Testing 13 moments of five fermion modes

The c are fermion operators, and n = c†c. Does any state have these means?
  (a) ⟨n₁⟩ = 0.82, ⟨n₂⟩ = 0.2, ⟨n₃⟩ = 0.8, ⟨n₅⟩ = 0.46, ⟨n₁n₃⟩ = 0.02, ⟨n₂n₅⟩ = 0.18, ⟨n₃n₄⟩ = 0.22, ⟨n₄n₅⟩ = 0.1, ⟨c†₃c₅⟩ = −0.22, ⟨n₄c†₃c₅⟩ = 0.2, ⟨c†₁c†₄c₅c₃⟩ = 0.18, ⟨c†₁c†₅c₃c₂⟩ = 0, ⟨c†₂c†₄c₅c₃⟩ = −0.06
  (b) ⟨n₁⟩ = 0.64, ⟨n₂⟩ = 0.28, ⟨n₃⟩ = 0.76, ⟨n₅⟩ = 0.72, ⟨n₁n₃⟩ = 0.44, ⟨n₂n₅⟩ = 0.04, ⟨n₃n₄⟩ = 0.36, ⟨n₄n₅⟩ = 0.36, ⟨c†₃c₅⟩ = 0.16, ⟨n₄c†₃c₅⟩ = 0.16, ⟨c†₁c†₄c₅c₃⟩ = 0, ⟨c†₁c†₅c₃c₂⟩ = 0.16, ⟨c†₂c†₄c₅c₃⟩ = 0.12
  (c) ⟨n₁⟩ = 0.9, ⟨n₂⟩ = 0.5, ⟨n₃⟩ = 0.66, ⟨n₅⟩ = 0.8, ⟨n₁n₃⟩ = 0.36, ⟨n₂n₅⟩ = 0.16, ⟨n₃n₄⟩ = 0.2, ⟨n₄n₅⟩ = 0.38, ⟨c†₃c₅⟩ = 0.22, ⟨n₄c†₃c₅⟩ = −0.18, ⟨c†₁c†₄c₅c₃⟩ = 0, ⟨c†₁c†₅c₃c₂⟩ = −0.3, ⟨c†₂c†₄c₅c₃⟩ = 0.2
  (d) ⟨n₁⟩ = 0.5, ⟨n₂⟩ = 0.56, ⟨n₃⟩ = 0.78, ⟨n₅⟩ = 0.18, ⟨n₁n₃⟩ = 0.16, ⟨n₂n₅⟩ = 0.04, ⟨n₃n₄⟩ = 0.04, ⟨n₄n₅⟩ = 0.1, ⟨c†₃c₅⟩ = 0.04, ⟨n₄c†₃c₅⟩ = −0.2, ⟨c†₁c†₄c₅c₃⟩ = 0.1, ⟨c†₁c†₅c₃c₂⟩ = −0.3, ⟨c†₂c†₄c₅c₃⟩ = 0.16

(a) For A = x₁·c†₃c₁ + x₂·c†₄c₃ + x₃·c†₄c₅ + x₄·c†₅c₂ with real x, every state has ⟨A†A⟩ = xᵀMx ≥ 0 (the G condition). Here Mᵢⱼ is the real part of ⟨Oᵢ†Oⱼ⟩, for the operators O in A. The given means are real, so the adjoint of each operator has the same mean:
  M₁₁ = ⟨n₁⟩ − ⟨n₁n₃⟩; M₁₂ = 0; M₁₃ = ⟨c†₁c†₄c₅c₃⟩; M₁₄ = −⟨c†₁c†₅c₃c₂⟩
  M₂₂ = ⟨n₃⟩ − ⟨n₃n₄⟩; M₂₃ = ⟨c†₃c₅⟩ − ⟨n₄c†₃c₅⟩; M₂₄ = −⟨c†₂c†₄c₅c₃⟩
  M₃₃ = ⟨n₅⟩ − ⟨n₄n₅⟩; M₃₄ = 0
  M₄₄ = ⟨n₂⟩ − ⟨n₂n₅⟩
With the given numbers, M = [[0.8, 0, 0.18, 0], [0, 0.58, −0.42, 0.06], [0.18, −0.42, 0.36, 0], [0, 0.06, 0, 0.02]]. No principal 2 × 2 minor is negative. Completing squares,
  50xᵀMx = (3x₂ + x₄)² + (1/20)(20x₂ − 21x₃)² + (1/40)(40x₁ + 9x₃)² − (243/40)x₃².

The squared forms are independent, so a negative coefficient makes xᵀMx negative for some x, and no state has these means. For example, A = c†₄c₃ + c†₄c₅ − 2c†₅c₂ demands 4⟨n₂⟩ + ⟨n₃⟩ + ⟨n₅⟩ + 2⟨c†₃c₅⟩ − 4⟨n₂n₅⟩ − ⟨n₃n₄⟩ − ⟨n₄n₅⟩ − 2⟨n₄c†₃c₅⟩ + 4⟨c†₂c†₄c₅c₃⟩ ≥ 0, but 4·0.2 + 0.8 + 0.46 + 2·(−0.22) − 4·0.18 − 0.22 − 0.1 − 2·0.2 + 4·(−0.06) = −0.06.

(b) With the given numbers, M = [[0.2, 0, 0, −0.16], [0, 0.4, 0, −0.12], [0, 0, 0.36, 0], [−0.16, −0.12, 0, 0.24]]. Completing squares,
  25xᵀMx = 9x₃² + (1/5)(5x₁ − 4x₄)² + (1/10)(10x₂ − 3x₄)² + (19/10)x₄².

No square has a negative coefficient, which proves nothing by itself. But the means are those of −|11100⟩ + |11010⟩ + |10110⟩ + 3|10101⟩ − 2|10011⟩ + 2|01110⟩ − |01011⟩ + 2|00111⟩ (created in the order of the modes), of squared norm 25.

(c) With the given numbers, M = [[0.54, 0, 0, 0.3], [0, 0.46, 0.4, −0.2], [0, 0.4, 0.42, 0], [0.3, −0.2, 0, 0.34]]. Completing squares,
  50xᵀMx = (1/3)(9x₁ + 5x₄)² + (2/39)(−15x₂ + 13x₄)² + (1/21)(20x₂ + 21x₃)² − (2071/273)x₂².

No state has these means: A = c†₃c₁ − 2c†₄c₃ + 2c†₄c₅ − 2c†₅c₂ demands ⟨n₁⟩ + 4⟨n₂⟩ + 4⟨n₃⟩ + 4⟨n₅⟩ − 8⟨c†₃c₅⟩ − ⟨n₁n₃⟩ − 4⟨n₂n₅⟩ − 4⟨n₃n₄⟩ − 4⟨n₄n₅⟩ + 8⟨n₄c†₃c₅⟩ + 4⟨c†₁c†₄c₅c₃⟩ + 4⟨c†₁c†₅c₃c₂⟩ − 8⟨c†₂c†₄c₅c₃⟩ ≥ 0, but 0.9 + 4·0.5 + 4·0.66 + 4·0.8 − 8·0.22 − 0.36 − 4·0.16 − 4·0.2 − 4·0.38 + 8·(−0.18) + 4·(−0.3) − 8·0.2 = −0.58.

(d) With the given numbers, M = [[0.34, 0, 0.1, 0.3], [0, 0.74, 0.24, −0.16], [0.1, 0.24, 0.08, 0], [0.3, −0.16, 0, 0.52]]. Completing squares,
  50xᵀMx = (1/4)(5x₁ + 12x₂ + 4x₃)² + (−15x₁ + x₂ − 8x₄)² − (1/38)(105x₁ + 38x₄)² + (5767/76)x₁².

No state has these means: A = c†₃c₁ + c†₄c₃ − 3c†₄c₅ demands ⟨n₁⟩ + ⟨n₃⟩ + 9⟨n₅⟩ − 6⟨c†₃c₅⟩ − ⟨n₁n₃⟩ − ⟨n₃n₄⟩ − 9⟨n₄n₅⟩ + 6⟨n₄c†₃c₅⟩ − 6⟨c†₁c†₄c₅c₃⟩ ≥ 0, but 0.5 + 0.78 + 9·0.18 − 6·0.04 − 0.16 − 0.04 − 9·0.1 + 6·(−0.2) − 6·0.1 = −0.24.